Four pairs in 14 uncorrelated levels, with constant pairing

A grain has 14 twofold levels at ε₁, …, ε₁₄ = 0, 1.2, 1.3, 2.2, 3, 4.1, 4.8, 6.6, 7, 7.6, 9.5, 11.6, 11.7, 13. With b_i† creating a pair in level i and n_i = b_i†b_i = 0 or 1, H = Σ 2ε_i n_i − Σ G_ij b_i†b_j, where G_ij = 0.3 for all i and j. Bound the lowest energy E of 8 electrons that are all paired (1,001 states).

Bounds are rounded outwards (lower ones down, upper ones up). Gaps come from the printed numbers.

The best single filling of four levels gives E ≤ 9.4 − 1.2 = 8.2. Second-order perturbation theory lowers that by 0.3²/1.6 + 0.3²/3.4 + 0.3²/3.6 + 0.3²/3.8 + … (40 terms) ≈ 0.406, to 7.794, which the bounds below show to be over E. ⟨H⟩ is linear in the positive matrix P_ij = ⟨b_i†b_j⟩ of trace 4, and a single pair's energies are ≥ −0.58, 1.71, 2.51, 4.10, …, so E ≥ 4·(−0.58) = −2.32. Yang's cap of 4·11/14 = 22/7 on P's eigenvalues gives E ≥ (22/7)·(−0.58) + (6/7)·1.71 ≥ −0.36.

Projected BCS gives E ≤ 7.511 and diagonalization gives E ≤ 7.482, a gain of 0.718 on the single filling, and gaps are shares of that. Minimizing ⟨H⟩ under more and more conditions that every state obeys (⪰ 0 marks a Gram matrix) gives lower bounds:
(1) P ⪰ 0, ⟨n_i⟩ ≤ 1 and Σ⟨n_i⟩ = 4 (105 moments, 40 ms): E ≥ 2.377, gap 711%. This optimum has |P(1,2)| = 1.00, above √((1 − ⟨n₁⟩)(1 − ⟨n₂⟩)) = √((1 − 1.00)(1 − 1.00)), which (2) forbids.
(2) Holes, ⟨b_i b_j†⟩ ⪰ 0 (105 moments, 40 ms): E ≥ 7.394, gap 12%.
(3) Positive density matrices for all 91 sets of two levels (196 moments, 0.3 s): E ≥ 7.394, no gain to these digits.
(4) ⟨n_i n_j⟩ ⪰ 0 and Σ_j ⟨n_i n_j⟩ = 4⟨n_i⟩ (196 moments, 0.3 s): E ≥ 7.453, gap 4.0%.
(5) The 28 matrices ⟨m b_i†b_j + (1 − m) b_j b_i†⟩ ⪰ 0, with m = n_k or 1 − n_k and i, j ≠ k (196 moments, 0.4 s): E ≥ 7.453, no gain to these digits.
(6) Both halves of (5) separately, with Σ_(k≠i,j) ⟨n_k b_i†b_j⟩ = 3 P_ij for i ≠ j (1,288 moments, 2 s): E ≥ 7.461, gap 2.9%.
At (5), dropping (2) gives 7.450, (3) gives 7.394 and (4) gives 7.420.

Some of the moments at some of these optima (uncertified), beside the trial states':
optimum | (1) | (2) | (4) | (6) | projected BCS | diagonalization
⟨n₁⟩ | 1.00 | 0.97 | 0.98 | 0.98 | 0.98 | 0.98
⟨n₂⟩ | 1.00 | 0.94 | 0.95 | 0.95 | 0.96 | 0.96
⟨n₃⟩ | 1.00 | 0.93 | 0.95 | 0.95 | 0.95 | 0.95
⟨n₄⟩ | 0.60 | 0.82 | 0.86 | 0.86 | 0.89 | 0.87
⟨n₅⟩ | 0.19 | 0.19 | 0.15 | 0.14 | 0.12 | 0.14
⟨n₆⟩ | 0.08 | 0.07 | 0.04 | 0.04 | 0.04 | 0.04
⟨n₇⟩ | 0.05 | 0.04 | 0.03 | 0.03 | 0.02 | 0.02
⟨n₈⟩ | 0.02 | 0.01 | 0.01 | 0.01 | 0.01 | 0.01
⟨n₁₄⟩ | 0.005 | 0.002 | 0.002 | 0.002 | 0.002 | 0.002
P(4,1) | 0.77 | 0.07 | 0.05 | 0.05 | 0.05 | 0.05
P(4,3) | 0.77 | 0.11 | 0.08 | 0.08 | 0.07 | 0.07
P(4,5) | 0.34 | 0.34 | 0.30 | 0.28 | 0.23 | 0.26
P(4,6) | 0.21 | 0.19 | 0.13 | 0.14 | 0.13 | 0.14
P(4,14) | 0.05 | 0.03 | 0.03 | 0.03 | 0.03 | 0.03
P's top eigenvalue | 4.00 | 1.44 | 1.31 | 1.30 | 1.27 | 1.28

So E is 7.461 to 7.482, with the lower bound from step (6), whose own certificate isn't printed. Other sectors are bounded by separate runs of step (6) and of the trial states. With levels 4 and 5 blocked by single electrons (energy 2.2 + 3) and three pairs in the rest, the total is 9.039 to 9.041. Breaking that pair changes the energy by 1.557 to 1.580, against 0.8 without interaction. With levels 3 and 5 blocked by single electrons (energy 1.3 + 3) and three pairs in the rest, the total is 9.904 to 9.907. Breaking that pair changes the energy by 2.422 to 2.446, against 1.7 without interaction.